A one-dimensional cluster A₂B₂ with contact forces

The real line holds two bosons A of mass 1 and two bosons B of mass 1. H = Σpᵢ²/2mᵢ + Σgᵢⱼδ(xᵢ − xⱼ) over six pairs (ħ = 1), where g(AA) = 1, g(AB) = −4 and g(BB) = −1. Is A₂B₂ stable, and where is the bottom E of its spectrum?

Decimal bounds, including those on the margin of stability, are rounded outwards (lower ones down, upper ones up). Percentages come from the printed bounds.

A pair of reduced mass μ has the cusp exp(−κ|x|), with κ = −μg: κ(AA) = −1 × 1/2 = −1/2, κ(AB) = 4 × 1/2 = 2 and κ(BB) = 1 × 1/2 = 1/2. So AB is bound at −½ × 2 × 4 = −4 and B₂ is bound at −½ × 1/2 × 1 = −1/4.

Hall–Post: the internal kinetic energy is the sum of the pairs' relative ones with weights (mᵢ + mⱼ)/4, and each weight divides that pair's energy. Dropping the AA repulsion leaves E ≥ −4 × 4/(1/2) − (1/4)/(1/2) = −65/2 = −32.5000.

Barta: E is at least the least Hψ/ψ of any positive ψ. The product ψ of the six cusps cancels every δ, and decays in each gap at the rate a = Σκ of the pairs spanning it. With vᵢ = −∂ᵢ ln ψ/mᵢ, the four orderings up to reflection have
ordering | a | v | Hψ/ψ = −Σ½mv² | probability
AABB | 7/2, 8, 9/2 | −7/2, −9/2, 7/2, 9/2 | −49/8 − 81/8 − 49/8 − 81/8 = −65/2 | 63/319
ABAB | 7/2, 4, 9/2 | −7/2, −1/2, −1/2, 9/2 | −49/8 − 1/8 − 1/8 − 81/8 = −33/2 | 126/319
ABBA | 7/2, 4, 7/2 | −7/2, −1/2, 1/2, 7/2 | −49/8 − 1/8 − 1/8 − 49/8 = −25/2 | 81/319
BAAB | 9/2, 4, 9/2 | −9/2, 1/2, −1/2, 9/2 | −81/8 − 1/8 − 1/8 − 81/8 = −41/2 | 49/319
The least value, in AABB, proves E ≥ −65/2 = −32.5000. The probabilities go as 1/Πa, halved for ABBA and BAAB with no separate mirror image, and averaging gives E ≤ −1117/58 ≤ −19.2586.

The v need not be a gradient. Squaring ∂ᵢ + mᵢvᵢ proves E ≥ −max Σ½mv² whenever the separation speeds of two neighbours, before and after their exchange, add up to at least −2g: −2 for AA, 8 for AB and 2 for BB. The optimum rounds to this, with v reversed and negated in mirror images.
ordering | v | Σ½mv²
AABB | −2.64, −3.64, 2.64, 3.64 | 20.2192
ABAB | −4.14, −1.11, 0.61, 4.64 | 20.1367
ABBA | −4.47, −0.5, 0.5, 4.47 | 20.2309
BAAB | −4.47, 0.5, −0.5, 4.47 | 20.2309
In ABAB, for instance, AB has 3.03 + 4.97 = 8 with BAAB, BA has 1.72 + 6.28 = 8 with AABB and AB has 4.03 + 3.97 = 8 with ABBA. Hence E ≥ −20.2309.

For an upper bound, let the rate in a gap depend freely on the two groups that it separates: a = 3.8 for A–AB₂, 4.4 for B–A₂B, 7.3 for A₂–B₂ and 4.6 for AB–AB.
ordering | probability | v | Σ½mv² | contacts Σga
AABB | 0.2386 | −3.8, −3.5, 2.9, 4.4 | 27.23 | 3.8 − 29.2 − 4.4 = −29.8
ABAB | 0.3787 | −3.8, −0.8, 0.2, 4.4 | 17.24 | −15.2 − 18.4 − 17.6 = −51.2
ABBA | 0.2192 | −3.8, −0.8, 0.8, 3.8 | 15.08 | −15.2 − 4.6 − 15.2 = −35
BAAB | 0.1635 | −4.4, −0.2, 0.2, 4.4 | 19.40 | −17.6 + 4.6 − 17.6 = −30.6
The unrounded entries give E ≤ −19.6707, and sums of 3, 8 and 24 such functions, with identical particles told apart and then symmetrized, give −19.7655, −19.8491 and −19.8740 (1.4 s).

Against E ≤ −19.8740, relative gaps are 64% for Hall–Post, 64% for Barta and 1.6% for the unrounded v, whose bound is −20.1941 (20 ms). Dropping the AA repulsion lowers that to −21.794. Uncertified, the optimum's multipliers (and the trial state) give probability 0.354 (0.383) to ABAB, 0.297 (0.260) to AABB and 0.184 (0.200) to ABBA, the trial state's three likeliest orderings, while ⟨δ⟩ is 1.44 (1.59) for AA, 2.49 (2.46) for AB and 2.00 (2.03) for BB.

The same bound on the fragments gives thresholds of at least −9.8386 for A + AB₂, −8 for AB + AB, at least −7.6951 for B + A₂B and −1/4 for A₂ + B₂. So A₂B₂ is stable, by at least 10.0354, or about 50% of |E|.